Temple's inequality for the spin-3/2 XXZ model on a tetrahedron

The bonds ⟨ij⟩ are 1–2, 1–3, 1–4, 2–3, 2–4, 3–4. H = Σ J [Δ SᵢᶻSⱼᶻ − SᵢˣSⱼˣ − SᵢʸSⱼʸ], in the sector whose total Sᶻ is N below its maximum. Enclose the lowest eigenvalue E₀ for
  (a) N = 6; J = 4; Δ = −1/2
  (b) N = 6; J = 4; Δ = 2
  (c) N = 6; J = 4; Δ = 1

Bounds on energies and overlaps are rounded outwards (lower ones down, upper ones up). Percentages come from the rounded numbers as printed.

(a) Label each site by its number m of steps down from Sᶻ = 3/2, and write each coefficient as ψ times the root of the product of the binomial coefficients C(3, m). No off-diagonal element is positive, so by Perron–Frobenius some ground state is nonnegative and has every symmetry. Up to the site permutations (1 2 3 4) and (1 2), and flipping all spins, the amplitudes (with their weights) are ψ₁ on 3300 (6), ψ₂ on 3210 (216), ψ₃ on 3111 (216), ψ₄ on 2211 (486). The weight w counts the configurations that share an amplitude, times that product. H is symmetric for the squared norm Σ wψ², and ⟨H⟩ = Σ wψ(Hψ)/Σ wψ². On the amplitudes, H acts as
  (Hψ)₁ = 9ψ₁ − 72ψ₂
  (Hψ)₂ = −2ψ₁ − 15ψ₂ − 24ψ₃ − 18ψ₄
  (Hψ)₃ = −24ψ₂ + 3ψ₃ − 36ψ₄
  (Hψ)₄ = −8ψ₂ − 16ψ₃ − 31ψ₄

Delete row and column 4. What is left maps (5, 3, 2) to (−171, −103, −66), so none of its levels is below the smallest entry-by-entry ratio of the second vector to the first (Barta). By interlacing, the second level of these equations is at least β = −103/3. Then ⟨(H − E₀)(H − β)⟩ ≥ 0 gives E₀ ≥ ⟨H⟩ − σ²/(β − ⟨H⟩), for a state of variance σ² with ⟨H⟩ < β (Temple), while E₀ ≤ ⟨H⟩.

ψ = (1, 1, 1, 1) has Hψ = (−63, −59, −57, −55), and
  ⟨ψ|ψ⟩ = 6 + 216 + 216 + 486 = 924
  ⟨ψ|Hψ⟩ = −378 − 12744 − 12312 − 26730 = −52164
  ⟨Hψ|Hψ⟩ = 23814 + 751896 + 701784 + 1470150 = 2947644
So ⟨H⟩ = −52164/924 = −621/11 ≤ −56.4545 and σ² = 2947644/924 − (52164/924)² ≈ 2.9752. In terms of the three sums, Temple's bound is (β⟨ψ|Hψ⟩ − ⟨Hψ|Hψ⟩)/(β⟨ψ|ψ⟩ − ⟨ψ|Hψ⟩), so E₀ ≥ [−(103/3)·(−52164) − 2947644]/[−(103/3)·924 + 52164] = −4131/73 ≥ −56.5891.

ψ = (16, 15, 14, 13) has Hψ = (−936, −827, −786, −747), and
  ⟨ψ|ψ⟩ = 1536 + 48600 + 42336 + 82134 = 174606
  ⟨ψ|Hψ⟩ = −89856 − 2679480 − 2376864 − 4719546 = −9865746
  ⟨Hψ|Hψ⟩ = 5256576 + 147728664 + 133443936 + 271192374 = 557621550
So ⟨H⟩ = −9865746/174606 ≤ −56.5029 and σ² = 557621550/174606 − (9865746/174606)² ≈ 1.0209. Then E₀ ≥ [−(103/3)·(−9865746) − 557621550]/[−(103/3)·174606 + 9865746] ≥ −56.5490. This state's squared overlap with the ground state is at least (β − ⟨H⟩)/(β − E₀) (Eckart), and so by the lower bound at least 0.997.

Hence −56.5490 ≤ E₀ ≤ −56.5029, a gap of 0.080% of the trial energy's depth below the best unsymmetrized configuration (at 1). Numerically (uncertified) E₀ ≈ −56.5243, so the lower bound has 54% of the slack.

(b) Now
  (Hψ)₁ = −36ψ₁ − 72ψ₂
  (Hψ)₂ = −2ψ₁ − 40ψ₂ − 24ψ₃ − 18ψ₄
  (Hψ)₃ = −24ψ₂ − 12ψ₃ − 36ψ₄
  (Hψ)₄ = −8ψ₂ − 16ψ₃ − 36ψ₄

Delete row and column 2. What is left maps (1, 1, 1) to (−36, −48, −52), so β = −52.

ψ = (4, 2, 1, 1) has Hψ = (−288, −130, −96, −68), and
  ⟨ψ|ψ⟩ = 96 + 864 + 216 + 486 = 1662
  ⟨ψ|Hψ⟩ = −6912 − 56160 − 20736 − 33048 = −116856
  ⟨Hψ|Hψ⟩ = 497664 + 3650400 + 1990656 + 2247264 = 8385984
So ⟨H⟩ = −116856/1662 ≤ −70.3104 and σ² = 8385984/1662 − (116856/1662)² ≈ 102.1563. Then E₀ ≥ [−52·(−116856) − 8385984]/[−52·1662 + 116856] ≥ −75.8896.

ψ = (14, 7, 5, 4) has Hψ = (−1008, −500, −372, −280), and
  ⟨ψ|ψ⟩ = 1176 + 10584 + 5400 + 7776 = 24936
  ⟨ψ|Hψ⟩ = −84672 − 756000 − 401760 − 544320 = −1786752
  ⟨Hψ|Hψ⟩ = 6096384 + 54000000 + 29890944 + 38102400 = 128089728
So ⟨H⟩ = −1786752/24936 ≤ −71.6535 and σ² = 128089728/24936 − (1786752/24936)² ≈ 2.5132. Then E₀ ≥ [−52·(−1786752) − 128089728]/[−52·24936 + 1786752] ≥ −71.7814. This state's squared overlap with the ground state is at least 0.993.

Hence −71.7814 ≤ E₀ ≤ −71.6535, a gap of 0.36% of the trial energy's depth below the best unsymmetrized configuration (at −36). Numerically E₀ ≈ −71.6876, so the lower bound has 73% of the slack.

(c) Now
  (Hψ)₁ = −18ψ₁ − 72ψ₂
  (Hψ)₂ = −2ψ₁ − 30ψ₂ − 24ψ₃ − 18ψ₄
  (Hψ)₃ = −24ψ₂ − 6ψ₃ − 36ψ₄
  (Hψ)₄ = −8ψ₂ − 16ψ₃ − 34ψ₄

Delete row and column 3. What is left maps (5, 2, 1) to (−234, −88, −50), so β = −50.

ψ = (4, 3, 2, 2) has Hψ = (−288, −182, −156, −124), and
  ⟨ψ|ψ⟩ = 96 + 1944 + 864 + 1944 = 4848
  ⟨ψ|Hψ⟩ = −6912 − 117936 − 67392 − 120528 = −312768
  ⟨Hψ|Hψ⟩ = 497664 + 7154784 + 5256576 + 7472736 = 20381760
So ⟨H⟩ = −312768/4848 = −6516/101 ≤ −64.5148 and σ² = 20381760/4848 − (312768/4848)² ≈ 41.9924. Then E₀ ≥ [−50·(−312768) − 20381760]/[−50·4848 + 312768] ≥ −67.4080.

ψ = (9, 6, 5, 4) has Hψ = (−594, −390, −318, −264), and
  ⟨ψ|ψ⟩ = 486 + 7776 + 5400 + 7776 = 21438
  ⟨ψ|Hψ⟩ = −32076 − 505440 − 343440 − 513216 = −1394172
  ⟨Hψ|Hψ⟩ = 2117016 + 32853600 + 21842784 + 33872256 = 90685656
So ⟨H⟩ = −1394172/21438 ≤ −65.0327 and σ² = 90685656/21438 − (1394172/21438)² ≈ 0.8780. Then E₀ ≥ [−50·(−1394172) − 90685656]/[−50·21438 + 1394172] ≥ −65.0912. This state's squared overlap with the ground state is at least 0.996.

Hence −65.0912 ≤ E₀ ≤ −65.0327, a gap of 0.12% of the trial energy's depth below the best unsymmetrized configuration (at −18). Numerically E₀ ≈ −65.0458, so the lower bound has 78% of the slack.